Proving Temple's hypothesis for ¹Σ⁺, ³Σ⁺ and ³Π in BeHeH⁵⁺ (line with spacings R and 2R, R = 1 bohr)

Two electrons move in the continuum around fixed nuclei: Be, He and H lie on a line in that order, with spacings R and 2R, where R = 1. In atomic units Ĥ = h₁ + h₂ + 1/r₁₂, with h = −∇²/2 − 4/r_Be − 2/r_He − 1/r_H. Energies omit the nuclear repulsion, 8/1 + 2/2 + 4/3 ≈ 10.333. The point group is C∞v, of whose rotations about the z axis only multiples of 45° are used to sort the states. In each of the sectors ¹Σ⁺ (totally symmetric), ³Σ⁺ and ³Π (transforming like x), the levels are E₀ ≤ E₁ ≤ …, with each multiplet counted once. How much repulsion must a bound on E₁ keep for Temple's inequality to bound E₀?

Bounds are rounded outwards (lower ones and ρ down, upper ones up). Gaps and widths come from the printed numbers, and the gaps are rounded up.

For a normalized ψ of K symmetrized correlated Gaussians, λ = ⟨Ĥ⟩ is an upper bound and r = (Ĥ − λ)ψ is the residual. If λ < ρ ≤ E₁, then (Ĥ − E₀)(Ĥ − ρ) ≥ 0, which gives Temple's E₀ ≥ λ − ‖r‖²/(ρ − λ). Even with half its kinetic energy, h is certified to stay above −20. So with T the electrons' kinetic energy and any s > 0, Ĥ + c ≥ (T + s)/2 for c = 40 + s/2. Dividing the product by Ĥ + c discounts the residual's short wavelengths, and gives the weighted bound E₀ ≥ λ − μ(ρ + c)/(ρ − λ) for a certified μ ≥ 2⟨r|(T + s)⁻¹|r⟩. Both norms are rounded up far enough to cover the rounding of λ.

The states of h below −1.27 are counted by the eigenvalues above 1 of its Birman–Schwinger kernel. Expanding that in 1950 Sturmians, with a bound on the rest, shows that eigenvalue number 28 is at most 0.98, so there are only 27: 9×σ + 5×π + 3×δ + φ. Gaussian orbitals |i⟩ approximate those, and 2×π + 3×σ more, marked °, allow for correlation. Bounds on their residuals prove h ≥ Σ eᵢ|i⟩⟨i| − 1.27(1 − P), where P projects on all 34. These are the main ones used below, with their radius about the centre of charge, their mean inverse distance from each kind of centre (which shows where they sit) and their e:

orbital | √⟨r²⟩ | ⟨1/r_Be⟩ | ⟨1/r_He⟩ | ⟨1/r_H⟩ | e
1σ | 0.800 | 3.94 | 1.07 | 0.34 | −10.393
2σ | 0.748 | 1.25 | 2.32 | 0.47 | −5.855
1π | 1.22 | 1.12 | 0.91 | 0.36 | −3.955
3σ | 1.71 | 1.06 | 0.65 | 0.32 | −3.451
4σ | 1.9 | 0.65 | 0.76 | 0.94 | −2.997
5σ | 1.9 | 0.73 | 0.88 | 0.38 | −2.563
2π | 1.8 | 0.68 | 0.71 | 0.45 | −2.478
6σ | 2.5 | 0.56 | 0.62 | 0.94 | −2.014
3π | 2.6 | 0.55 | 0.51 | 0.30 | −2.014
7σ | 3.1 | 0.53 | 0.40 | 0.26 | −1.784
4π | 2.8 | 0.43 | 0.44 | 0.50 | −1.598
5π | 3.4 | 0.39 | 0.40 | 0.29 | −1.420
10σ° | 1.7 | 1.47 | 1.26 | 0.42 | −0.760
11σ° | 1.5 | 2.87 | 1.72 | 0.39 | −0.414
7π° | 1.7 | 1.74 | 0.97 | 0.36 | −0.229

Without repulsion a configuration has its bare energy, the sum of its e. A state with an electron outside P is only known to lie above −10.393 − 1.27 = −11.663, a ceiling on every bound from these orbitals. Bazley's projection restores part of the repulsion: by Cauchy–Schwarz, 1/r₁₂ is at least the operator that is (Q r₁₂ Q)⁻¹ on a set Q of configurations and 0 elsewhere, so that replacement lowers every level. A bound is set either by an eigenvalue of the matrix inside Q or by something left outside. Q starts from the lowest two configurations. Each later step adds the lowest one outside if that holds the bound down, and otherwise the one that gains most at that step. The first few give a certificate: with their bare energies D on a diagonal and a rounded matrix M ≥ Q r₁₂ Q, completing squares in D + M⁻¹ − x leaves as many negative ones as there are eigenvalues below x. That is done with the exact M⁻¹ and shown rounded, without terms under 0.0005, and rounding M and x can leave it a little below the table's row for the same configurations. The conclusions use each table's last row, and not these short certificates. Each table also shows how far below λ the two bounds on E₀ fall with that ρ, rounded up.

¹Σ⁺ has 12·13/2 (σ⊗σ) + 7·8/2 (π⊗π) + 3·4/2 (δ⊗δ) + 1·2/2 (φ⊗φ) = 113 configurations. With K = 256 (28 s), λ = −18.48492593, ‖r‖² = 0.927, s = 10, c = 45 and μ = 1.04×10⁻⁶.

added to Q | its bare energy | ρ set by | ρ | ρ − λ | Temple gap | weighted gap
nothing |  | 1σ 2σ | −16.248 | 2.23692593 | 0.415 | 0.00001337
(1σ)² | −10.393 − 10.393 = −20.786 | 1σ 2σ | −16.248 | 2.23692593 | 0.415 | 0.00001337
1σ 2σ | −10.393 − 5.855 = −16.248 | Q's matrix | −15.255 | 3.22992593 | 0.288 | 0.00000958
1σ 4σ | −10.393 − 2.997 = −13.390 | Q's matrix | −15.231 | 3.25392593 | 0.285 | 0.00000952
1σ 6σ | −10.393 − 2.014 = −12.407 | Q's matrix | −15.211 | 3.27392593 | 0.284 | 0.00000947
1σ 10σ° | −10.393 − 0.760 = −11.153 | Q's matrix | −15.178 | 3.30692593 | 0.281 | 0.00000938
1σ 11σ° | −10.393 − 0.414 = −10.807 | Q's matrix | −15.158 | 3.32692593 | 0.279 | 0.00000933
all 113 |  | Q's matrix | −15.092 | 3.39292593 | 0.274 | 0.00000917

Dropping the repulsion already gives ρ > λ. For the first three, with x = −15.233:

rows of M | rows of M⁻¹, to four decimals | diagonal of D + M⁻¹ − x
0.559  −0.128  −0.053 | 1.8509  0.2414  0.0706 | −3.7021
−0.128  1.052  −0.241 | 0.2414  1.0064  0.1153 | −0.0086
−0.053  −0.241  2.214 | 0.0706  0.1153  0.4659 | 2.3089

The quadratic form is about −3.702(v₁ − 0.065v₂ − 0.019v₃)² + 2.310(v₃ + 0.052v₂)² + 0.0009v₂². Outside Q nothing is below 1σ 3σ at −13.844, so E₁ ≥ −15.233, against the table's −15.231.

³Σ⁺ has 12·11/2 (σ⊗σ) + 7·6/2 (π⊗π) + 3·2/2 (δ⊗δ) = 90 configurations. With K = 256 (27 s), λ = −15.2741381, ‖r‖² = 0.857, s = 10, c = 45 and μ = 4.52×10⁻⁶.

added to Q | its bare energy | ρ set by | ρ | ρ − λ | Temple gap | weighted gap
nothing |  | 1σ 3σ | −13.844 | 1.4301381 | 0.600 | 0.0000985
1σ 2σ | −10.393 − 5.855 = −16.248 | 1σ 3σ | −13.844 | 1.4301381 | 0.600 | 0.0000985
1σ 3σ | −10.393 − 3.451 = −13.844 | 1σ 4σ | −13.390 | 1.8841381 | 0.455 | 0.0000759
1σ 4σ | −10.393 − 2.997 = −13.390 | Q's matrix | −13.136 | 2.1381381 | 0.401 | 0.0000674
1σ 7σ | −10.393 − 1.784 = −12.177 | Q's matrix | −13.120 | 2.1541381 | 0.398 | 0.0000669
1σ 10σ° | −10.393 − 0.760 = −11.153 | Q's matrix | −13.111 | 2.1631381 | 0.397 | 0.0000667
1σ 11σ° | −10.393 − 0.414 = −10.807 | Q's matrix | −13.104 | 2.1701381 | 0.395 | 0.0000665
all 90 |  | Q's matrix | −13.067 | 2.2071381 | 0.389 | 0.0000654

Dropping the repulsion already gives ρ > λ. For the first three, with x = −13.136:

rows of M | rows of M⁻¹, to four decimals | diagonal of D + M⁻¹ − x
1.153  −0.091  −0.208 | 0.8854  0.0479  0.0792 | −2.2266
−0.091  1.410  0.164 | 0.0479  0.7179  −0.0484 | 0.0099
−0.208  0.164  2.226 | 0.0792  −0.0484  0.4602 | 0.2062

The quadratic form is about −2.227(v₁ − 0.022v₂ − 0.036v₃)² + 0.209(v₃ − 0.223v₂)² + 0.0005v₂². Outside Q nothing is below 1σ 5σ at −12.956, so E₁ ≥ −13.136.

³Π has 12·7 (σ⊗π) + 7·3 (π⊗δ) + 3·1 (δ⊗φ) = 108 configurations. With K = 256 (41 s), λ = −13.400099, ‖r‖² = 1.25, s = 10, c = 45 and μ = 1.81×10⁻⁵. This ψ also reaches ³Φ, which Bazley's bound puts above −11.663.

added to Q | its bare energy | ρ set by | ρ | ρ − λ | Temple gap | weighted gap
nothing |  | 1σ 2π | −12.871 | 0.529099 | 2.37 | 0.001100
1σ 1π | −10.393 − 3.955 = −14.348 | 1σ 2π | −12.871 | 0.529099 | 2.37 | 0.001100
1σ 2π | −10.393 − 2.478 = −12.871 | 1σ 3π | −12.407 | 0.993099 | 1.26 | 0.000595
1σ 3π | −10.393 − 2.014 = −12.407 | Q's matrix | −12.325 | 1.075099 | 1.17 | 0.000551
1σ 4π | −10.393 − 1.598 = −11.991 | Q's matrix | −12.314 | 1.086099 | 1.16 | 0.000545
1σ 7π° | −10.393 − 0.229 = −10.622 | Q's matrix | −12.299 | 1.101099 | 1.14 | 0.000538
1σ 5π | −10.393 − 1.420 = −11.813 | Q's matrix | −12.288 | 1.112099 | 1.13 | 0.000533
all 108 |  | Q's matrix | −12.278 | 1.122099 | 1.12 | 0.000528

Dropping the repulsion already gives ρ > λ. For the first three, with x = −12.326:

rows of M | rows of M⁻¹, to four decimals | diagonal of D + M⁻¹ − x
1.196  −0.195  −0.280 | 0.8716  0.0795  0.0960 | −1.1504
−0.195  1.883  0.210 | 0.0795  0.5436  −0.0388 | −0.0014
−0.280  0.210  2.367 | 0.0960  −0.0388  0.4373 | 0.3563

The quadratic form is about −1.150(v₁ − 0.069v₂ − 0.083v₃)² + 0.364(v₃ − 0.088v₂)² + 0.0013v₂². Outside Q nothing is below 1σ 4π at −11.991, so E₁ ≥ −12.326, against the table's −12.325.

Below, E₀ is enclosed by λ and the smallest gap. Separate Ritz calculations bound E₁ from above. The width of E₀'s enclosure is given relative to the ionization energy (the ion's ground energy, from a separate trial function, less this level's upper bound: −10.388 + 18.484 = 8.096 for ¹Σ⁺, −10.388 + 15.274 = 4.886 for ³Σ⁺, −10.388 + 13.400 = 3.012 for ³Π).

sector | leading configurations of E₀ → E₁ (uncertified) | E₀ | width | E₁ | E₁ − E₀
¹Σ⁺ | (1σ)² (97%) → 1σ 2σ (96%) | [−18.48493510, −18.48492593] | 0.00011% | [−15.092, −15.009] | [3.392, 3.476]
³Σ⁺ | 1σ 2σ (99%) → 1σ 3σ (88%) | [−15.2742035, −15.2741381] | 0.0013% | [−13.067, −13.045] | [2.207, 2.230]
³Π | 1σ 1π (97%) → 1σ 2π (93%) | [−13.400627, −13.400099] | 0.018% | [−12.278, −12.254] | [1.122, 1.147]

The second Ritz value of ψ's Gaussians, −13.042 in ³Σ⁺ and −12.251 in ³Π, is above E₁ and would be a false ρ. The lowest triplet is ³Σ⁺, as the same methods give ³Π ≥ −13.400627, ³Δ ≥ −12.044 and at least −11.663 in every other sector.